A two-dimensional exciton near a dielectric interface

At the distance d = 0.5 begins a medium with 3 times the permittivity, so v = 1/r − 0.5/√(r² + 1). In excitonic units the relative motion in the continuum plane has H = −½∇² + V, with V = −v. Enclose E, the lowest level with angular momentum m = 3.

Bounds are rounded outwards (lower ones down, upper ones up), and coefficients so as to raise the parabola. Gaps and percentages come from the printed numbers.

On radial functions, with measure r dr, H = −½(d²/dr² + (1/r)d/dr) + 4.5/r² + V. Near 0, v ≈ 1/r − 0.5, and far out v ≈ 0.5/r + 0.25/r³. Since V ≥ −1/r, the Coulomb level with no nodes, n = 7/2, gives E ≥ −1²/(2·3.5²) = −2/49. V is concave in r², so it lies below the parabola −0.02345 + 0.000007641r² that touches at r = 32. Its frequency is ω = √0.000015282, so E ≤ −0.02345 + 4ω ≤ −0.00781.

The positive function ψ = r³ (r + 0.28)^(−0.0784) exp(−0.14r) has
  Hψ/ψ = V − 0.0098 + 1.47/r − 0.990976/(r + 0.28) − 0.04227328/(r + 0.28)².
Interval arithmetic shows that this exceeds −0.0104 everywhere, so by Barta's theorem E does too.
Some values, each from the unrounded v:
r | r·v | V | parabola | Hψ/ψ
0.8 | 0.688 | −0.860 | −0.0234 | 0.0143
3 | 0.526 | −0.175 | −0.0234 | −0.00108
7 | 0.505 | −0.0721 | −0.0231 | −0.00887
10 | 0.502 | −0.0502 | −0.0227 | −0.00985
20 | 0.501 | −0.0250 | −0.0204 | −0.0103
30 | 0.500 | −0.0167 | −0.0166 | −0.0102
40 | 0.500 | −0.0125 | −0.0112 | −0.0102
70 | 0.500 | −0.00714 | 0.0140 | −0.0101
100 | 0.500 | −0.00500 | 0.0530 | −0.00999

Temple's E ≥ ⟨H⟩ − variance/(ρ − ⟨H⟩) needs a floor ρ under all but one level of m = 3. Counting nodes in a staircase below V gives ρ = −0.00635. The trial φ = r³ (1 − (109/700)r)exp(−0.13r) has Hφ = r³ (983/17500 + (18421/14000000)r)exp(−0.13r) + (V + 1/r)φ, so ⟨H⟩ ≈ 0.00470 − 0.01369 = −0.00899, the first term being kinetic, with variance 4.74e-6. Subtracting 4.74e-6/0.00264 gives E ≥ −0.0108.

Lehmann's and Ritz's bounds from r³ (1 + (α − 2/7)r)exp(−αr), with a geometric sequence of α chosen afresh in each row. The moments (uncertified) are Ritz's, and the variance is that of the mixture with the highest Temple bound. Gaps are relative to the binding at the best upper bound.
functions | first α | ratio | ⟨r⟩ | ⟨v⟩ | variance | lower | upper | gap/binding | seconds, given the α
1 | 0.13 | – | 40.2 | 0.0137 | 4.7e-6 | −0.0108 | −0.0089 | 0.19 | 0.007
2 | 0.2 | 1.5 | 26.1 | 0.0215 | 1.4e-6 | −0.01051 | −0.01015 | 0.035 | 0.008
3 | 0.17 | 1.5 | 28.8 | 0.0200 | 4.1e-7 | −0.010292 | −0.010206 | 0.0084 | 0.01
5 | 0.09 | 1.5 | 27.9 | 0.0205 | 2.1e-8 | −0.0102364 | −0.0102314 | 4.9e-4 | 0.01
8 | 0.1 | 1.3 | 27.9 | 0.0205 | 2.5e-10 | −0.010231975 | −0.010231912 | 6.2e-6 | 0.02
12 | 0.1 | 1.2 | 27.9 | 0.0205 | 1.2e-11 | −0.0102319190 | −0.0102319160 | 2.9e-7 | 0.03

So −0.0102319190 ≤ E ≤ −0.0102319160. Half of the variance comes from r < 16 with one function, and from r < 3.5 with 12. Relative to the binding energy, the earlier lower bounds fall short of the best upper one by 299% (Coulomb) and 1.6% (Barta).

Some low levels:
m, level | parabola | lower | upper
0, 1 | −0.168 | −1.559185 | −1.559184
1, 1 | −0.0316 | −0.064254 | −0.064252
0, 2 | −0.01392 | −0.080395 | −0.080394
2, 1 | −0.01392 | −0.020267 | −0.020266
1, 2 | −0.00781 | −0.021673 | −0.021672
0, 3 | −0.00499 | −0.024661 | −0.024658
So 2p lies at least 0.0161 above 2s, with which 1/r makes it degenerate. The first two s levels' upper bounds give binding energies in the ratio 19, against 9 for 1/r.